Certified correlations of the spin-1 XXZ chain with a field along z

Each site n ∈ ℤ has a spin Sₙ of length 1 (ħ = 1), and

H = Σₙ [SˣₙSˣₙ₊₁ + SʸₙSʸₙ₊₁ + 2 SᶻₙSᶻₙ₊₁ − 2 Sᶻₙ].

Bound the mean of O = Sᶻₙ, averaged over n, in every ground state, and then other correlations.

Bounds, including those on probabilities, are rounded outwards (lower ones down, upper ones up). Widths and probabilities come from the printed bounds.

The spectrum of O runs from −1 to 1. A matrix-product state of bond dimension χ = 32 has energy at most U = −2.1723 per site. A ground state of H is a trial state for H + tΣₙO, so if that operator's energy is at least L(t), then t⟨O⟩ ≥ L(t) − U.

For t = 2, that operator is the sum of the translates of

K = 0.3 (Sˣ₁Sˣ₂ + Sʸ₁Sʸ₂) + 0.4 (Sˣ₂Sˣ₃ + Sʸ₂Sʸ₃) + 0.3 (Sˣ₃Sˣ₄ + Sʸ₃Sʸ₄) + 0.2 Sᶻ₁Sᶻ₂ + 1.6 Sᶻ₂Sᶻ₃ + 0.2 Sᶻ₃Sᶻ₄.

The lowest sectors of K begin at −2.2104 for total Sᶻ = 0, −2.077 for ±1 and −1.841 for ±2. So ⟨O⟩ ≥ (−2.211 + 2.1723)/2 ≥ −0.020.

For t = −1, take

K = 0.22 (Sˣ₁Sˣ₂ + Sʸ₁Sʸ₂) + 0.56 (Sˣ₂Sˣ₃ + Sʸ₂Sʸ₃) + 0.22 (Sˣ₃Sˣ₄ + Sʸ₃Sʸ₄) + 0.68 Sᶻ₁Sᶻ₂ + 0.64 Sᶻ₂Sᶻ₃ + 0.68 Sᶻ₃Sᶻ₄ − 0.46 Sᶻ₁ − 1.04 Sᶻ₂ − 1.04 Sᶻ₃ − 0.46 Sᶻ₄.

The lowest sectors of K begin at −2.289 for total Sᶻ = 0, −2.285 for 1 and −2.268 for 2. So ⟨O⟩ ≤ (−2.289 + 2.1723)/(−1) ≤ 0.117.

Averaged over translations, any state's density matrix on S₁…S₅ has equal marginals on its first and last four spins. Minimizing the energy over all such matrices, at round values of t picked with hindsight from the optimization below, gives:

t | L(t) | ⟨O⟩
−2 | −2.621 | ≤ 0.225
−1 | −2.235 | ≤ 0.063
−0.5 | −2.181 | ≤ 0.018
2 | −2.180 | ≥ −0.004
5 | −2.235 | ≥ −0.013
10 | −6.001 | ≥ −0.383

With t optimized for each side, and shown rounded, the interval closes as follows. Each row rests on separate certificates, which are not printed. Widths are fractions of the operator's spectral range.

cluster | L(0) | best t (lower, upper) | ⟨O⟩ | width | time
S₁S₂ | −2.733 | 5.46, −1.464 | −0.103 to 0.383 | 24% | 0.05 s
S₁S₂S₃ | −2.237 | 3.9, −0.733 | −0.017 to 0.127 | 7.2% | 0.08 s
S₁…S₄ | −2.209 | 4.8, −0.83 | −0.008 to 0.044 | 2.6% | 0.2 s
S₁…S₅ | −2.1800 | 4.7, −0.728 | −0.002 to 0.011 | 0.65% | 0.7 s

Without any U, S₁…S₅ allows −1 to 1; with U = −1.99999 (χ = 1), −0.039 to 0.233; with U = −2.1682 (χ = 2), −0.003 to 0.017.

The same method bounds other means. The last two columns, from the density matrix that gives L(0) and from the trial state, are uncertified.

operator | spectral range | proved on S₁…S₅ | width | at L(0) | trial state
SˣₙSˣₙ₊₁ + SʸₙSʸₙ₊₁ | 2.828 | −0.486 to −0.304 | 6.4% | −0.393 | −0.357
SᶻₙSᶻₙ₊₁ | 2 | −0.934 to −0.842 | 4.6% | −0.893 | −0.908
Sᶻₙ | 2 | −0.002 to 0.011 | 0.65% | 0.0002 | 0.000
(Sᶻₙ)² | 1 | 0.898 to 0.958 | 6.0% | 0.931 | 0.940
SᶻₙSᶻₙ₊₂ | 2 | 0.782 to 0.912 | 6.5% | 0.855 | 0.874
SˣₙSˣₙ₊₂ + SʸₙSʸₙ₊₂ | 2.828 | 0.042 to 0.141 | 3.5% | 0.081 | 0.067
SᶻₙSᶻₙ₊₃ | 2 | −0.912 to −0.778 | 6.7% | −0.855 | −0.873
SˣₙSˣₙ₊₃ + SʸₙSʸₙ₊₃ | 2.828 | −0.158 to 0.033 | 6.8% | −0.043 | −0.024

These averages over n have consequences. The spin Sₙ has z component 0 with mean probability 4.2 to 10.2%. The signs of ⟨Sᶻₙ⟩ and ⟨SˣₙSˣₙ₊₃ + SʸₙSʸₙ₊₃⟩ stay open.